The mixture A₄B₂C₂ in a one-dimensional trap, with Gaussian forces

Four bosons A of mass 4, two bosons B of mass 1 and two bosons C of mass 4 move in ℝ, each with p²/2m + ½mx² (ħ = ω = 1). A pair at distance r has V = 0 for AA, V = −0.4 exp(−r²) for AB, V = 0.2 exp(−r²) for AC, V = −0.2 exp(−r²) for BB, V = −0.8 exp(−r²) for BC and V = −0.2 exp(−r²) for CC. E is the ground-state energy.

Bounds, including those on the pairs' levels, are rounded outwards (lower ones down, upper ones up). The gap and percentages come from the printed numbers.

The total mass is 16 + 2 + 8 = 26. Post's identity makes H − 1/2 a sum of pair terms ½wp² + ½kr² + V, with k = mm′/26 and w = (m + m′)²/(26mm′). Bazley's projection certifies their levels.
pair | number | k | w | √(wk) | first order | level ≥
AA | 6 | 8/13 | 2/13 | 0.30769 | 0.1538 + 0 | 0.1538
AB | 8 | 2/13 | 25/104 | 0.1923 | 0.0962 − 0.2667 | −0.1950
AC | 8 | 8/13 | 2/13 | 0.30769 | 0.1538 + 0.1633 | 0.3143
BB | 1 | 1/26 | 2/13 | 0.07692 | 0.0385 − 0.1155 | −0.0946
BC | 4 | 2/13 | 25/104 | 0.1923 | 0.0962 − 0.5333 | −0.5152
CC | 1 | 8/13 | 2/13 | 0.30769 | 0.1538 − 0.1633 | −0.0118
So E ≥ 0.5 + 6 × 0.1538 − 8 × 0.1950 + 8 × 0.3143 − 0.0946 − 4 × 0.5152 − 0.0118 = 0.2100.

The internal kinetic energy of A₄, B₂ and C₂ can be reshared, since any normalized mix of pᵢ − P/N, pⱼ − P′/N′ and two species' relative momentum is conjugate to r, with P and P′ their total momenta. A share s from N bosons of total mass M gives like pairs w = 4s/M, and n unlike pairs √w = Σ√(s(N − 1)²/Mn) + √((M + M′)²/26MM′n). A gives 0.58 (was 8/13) to AA, 0.23 (was 1/13) to AB and 0.19 (was 4/13) to AC; B gives 0.47 (was 8/13) to AB, 0.09 (was 1/13) to BB and 0.44 (was 4/13) to BC; C gives 0.31 (was 8/13) to AC, 0.36 (was 1/13) to BC and 0.33 (was 4/13) to CC (0.84 s to optimize).
pair | w, rounded down | √(wk) | first order | level ≥
AA | 0.58 × 1/4 ≥ 0.14500 | 0.2987 | 0.1494 + 0 | 0.1493
AB | [√(0.23 × 9/128) + √(0.47 × 1/16) + √(81/1664)]² ≥ 0.26955 | 0.2036 | 0.1018 − 0.2624 | −0.1848
AC | [√(0.19 × 9/128) + √(0.31 × 1/64) + √(9/416)]² ≥ 0.11040 | 0.26065 | 0.1303 + 0.1676 | 0.2951
BB | 0.09 × 2 ≥ 0.18000 | 0.08321 | 0.0416 − 0.1124 | −0.0878
BC | [√(0.44 × 1/8) + √(0.36 × 1/32) + √(25/416)]² ≥ 0.34308 | 0.2297 | 0.1149 − 0.5066 | −0.4683
CC | 0.33 × 1/2 ≥ 0.16500 | 0.31865 | 0.1593 − 0.1623 | −0.0053
Now E ≥ 0.5 + 6 × 0.1493 − 8 × 0.1848 + 8 × 0.2951 − 0.0878 − 4 × 0.4683 − 0.0053 = 0.3119.

From above take exp(−½Σar²), with a = 0.63 for AA, 0.27 for AB, 0.54 for AC, 0.085 for BB, 0.4 for BC and 0.78 for CC. A pair has ⟨r²⟩ = (1/2)R and ⟨exp(−r²)⟩ = (1 + R)^(−1/2), where R is its resistance in a network of conductances a. Modes within A have stiffness 4 × 0.63 + 2 × 0.27 + 2 × 0.54 = 4.14, within B have stiffness 4 × 0.27 + 2 × 0.085 + 2 × 0.4 = 2.05 and within C have stiffness 4 × 0.54 + 2 × 0.4 + 2 × 0.78 = 4.52. Energies are rounded up.
pair | R | (1/4)a(1/m + 1/m′) | (1/4)kR | ⟨V⟩ | all such pairs
AA | 2/4.14 ≈ 0.4831 | 0.07875 | 0.07433 | 0 | 0.91848
AB | (3/4)/4.14 + (1/2)/2.05 + 1/3.3276 ≈ 0.7256 | 0.08438 | 0.02791 | −0.30450 | −1.53768
AC | (3/4)/4.14 + (1/2)/4.52 + 1/5.2391 ≈ 0.48265 | 0.06750 | 0.07426 | 0.16426 | 2.44816
BB | 2/2.05 ≈ 0.9756 | 0.04250 | 0.00939 | −0.14229 | −0.09040
BC | (1/2)/2.05 + (1/2)/4.52 + 1/3.040 ≈ 0.6835 | 0.12500 | 0.02629 | −0.61657 | −1.86112
CC | 2/4.52 ≈ 0.4425 | 0.09750 | 0.06808 | −0.16652 | −0.00094
With the centre of mass, E ≤ 0.3765.

So 0.3119 ≤ E ≤ 0.3765. The gap 0.0646 is 0.99% of the trial state's Σ|⟨V⟩| = 6.53, and resharing closed 61% of Post's. Gaussians of the unrounded widths overshoot the reshared levels by totals of 0.0004 for AA, 0.0087 for AB, 0.0048 for AC, 0.0010 for BB, 0.0141 for BC and 0.0001 for CC, leaving 0.0355 for the trial state's extra kinetic energy and rounding. Attraction wins, as E is below the free 4. Without the trap this state has internal energy −1.569 or less, so some of the atoms bind by themselves.

Changing only AB gives:
V for AB | A's share to AB | Post | reshared | upper
0.4 exp(−r²) | 0.052 | 4.322 | 4.488 | 4.949
−0.2 exp(−r²) | 0.16 | 1.416 | 1.512 | 1.579
−0.8 exp(−r²) | 0.362 | −2.352 | −2.180 | −2.104